The transverse-field Ising model on a 14-site fragment of the body-centred cubic lattice, at Γ = 1

With Pauli matrices on 14 sites, H = C − Γ Σ Xᵢ and C = Σ J ZᵢZⱼ over 24 bonds:
J = 1 on 1–3, 1–4, 2–3, 2–4, 3–5, 3–6, 3–8, 4–7, 4–9, 4–10, 5–11, 6–11, 7–11, 8–12, 9–12, 10–12, 11–13, 11–14, 12–13, 12–14
J = −1 on 3–7, 4–8, 7–12, 8–11
Bound the lowest energy E₀.

Bounds are rounded outwards (lower ones down, upper ones up), and the values g(b) are rounded down before they are summed. Errors come from the printed bounds.

C is least, −16, in 8 configurations, such as {3,4,7,11,12} down, which frustrates 4–7, 4–8, 7–11, 8–11. So −16 − 14×1 = −30 ≤ E₀ ≤ −16. Give each site half of its bonds' energy, of size at most ½Σ|J|. Xᵢ anticommutes with that, so E₀ ≥ −8×√(1² + 1²) − 2×√(1² + 2²) − 4×√(1² + 3²) ≥ −28.435. That ignores frustration. Sharing out only 0.45C, and bounding the rest by C's minimum, E₀ ≥ −0.55×16 − 8×√(1² + 0.45²) − 2×√(1² + 0.9²) − 4×√(1² + 1.35²) ≥ −26.984.

No off-diagonal element is positive, so E₀ ≥ min Hψ/ψ over configurations, for any ψ > 0 (Barta). Take ψ = r^(C/2) with r = 0.717. If flipping site i raises C by 2bᵢ, then Hψ/ψ = Σ g(bᵢ) with g(b) = −b/2 − 0.717ᵇ, which is at least −3.136 at b = 6, −2.265 at 4, −1.515 at 2, −1 at 0, −0.946 at −2, −1.784 at −4, −4.361 at −6. The worst configuration at each value of C:
C | configurations | down spins of the worst | Hψ/ψ
−16 | 8 | {3,4,7,11,12} | 2g(6) + 10g(2) + 2g(0) ≥ −23.422
−12 | 192 | {3,4,8,11} | 2g(6) + 7g(2) + 4g(0) + g(−2) ≥ −21.823
−8 | 1760 | {3,4,11} | 3g(4) + 5g(2) + 4g(0) + g(−2) + g(−4) ≥ −21.1
−4 | 3392 | {3,4,7,11} | g(6) + 6g(2) + 4g(0) + 2g(−2) + g(−6) ≥ −22.479
0 | 5680 | {3,4,7} | g(6) + 3g(2) + 6g(0) + 3g(−2) + g(−6) ≥ −20.88
4 | 3392 | {3,7} | g(6) + 2g(2) + 4g(0) + 6g(−2) + g(−6) ≥ −20.203
8 | 1760 | {4,7,11} | 2g(2) + 8g(0) + 2g(−4) + 2g(−6) ≥ −23.32
12 | 192 | {4,7} | g(2) + 4g(0) + 7g(−2) + 2g(−6) ≥ −20.859
16 | 8 | {7} | 2g(0) + 10g(−2) + 2g(−6) ≥ −20.182
So Barta's bound is E₀ ≥ −23.422.

The eigenvector certifies −20.60203 ≤ E₀ ≤ −20.60202. It has mean X ≈ 0.52, and weight ≈ 0.52 on the 8 minima of C. Optimized Barta and Rayleigh bounds, with sizes counted after symmetry, and errors from that upper end relative to the 4.60202 that it gains below −16:
  log ψ ∝ C (1 parameter): −23.404 (61%) and −19.737 (19%)
  a weight per bond (3 parameters): −22.766 (47%) and −20.074 (11%)
  + ZᵢZⱼ at distance 2 (9 parameters, 0.1 s): −21.023 (9.1%) and −20.476 (2.7%)
  + all ZᵢZⱼ (11 parameters): −20.959 (7.8%) and −20.528 (1.6%)
  + any function of each bᵢ (17 parameters, 0.2 s): −20.824 (4.8%) and −20.549 (1.2%)
Minimizing ⟨H⟩ subject only to ⟨O†O⟩ ≥ 0 needs no enumeration. It gives −21.628 (22%; 36 moments) with O spanned by 1 and single Paulis, −21.554 (21%; 67 moments, 0.1 s) with bond ZZ too and −20.660 (1.3%; 344 moments, 0.9 s) with all bond strings.

The two simple lower bounds at other fields, each retuned, with wC shared out among the sites and the rest bounded by C's minimum:
Γ | w | anticommutation ≥ | r | Barta ≥ | E₀ ≤
0.25 | 0.1 | −18.76 | 0.552 | −17.28 | −16.66
3 | 1 | −49.48 | 0.8582 | −46.50 | −44.00
10 | 1 | −142.56 | 0.9517 | −141.44 | −140.60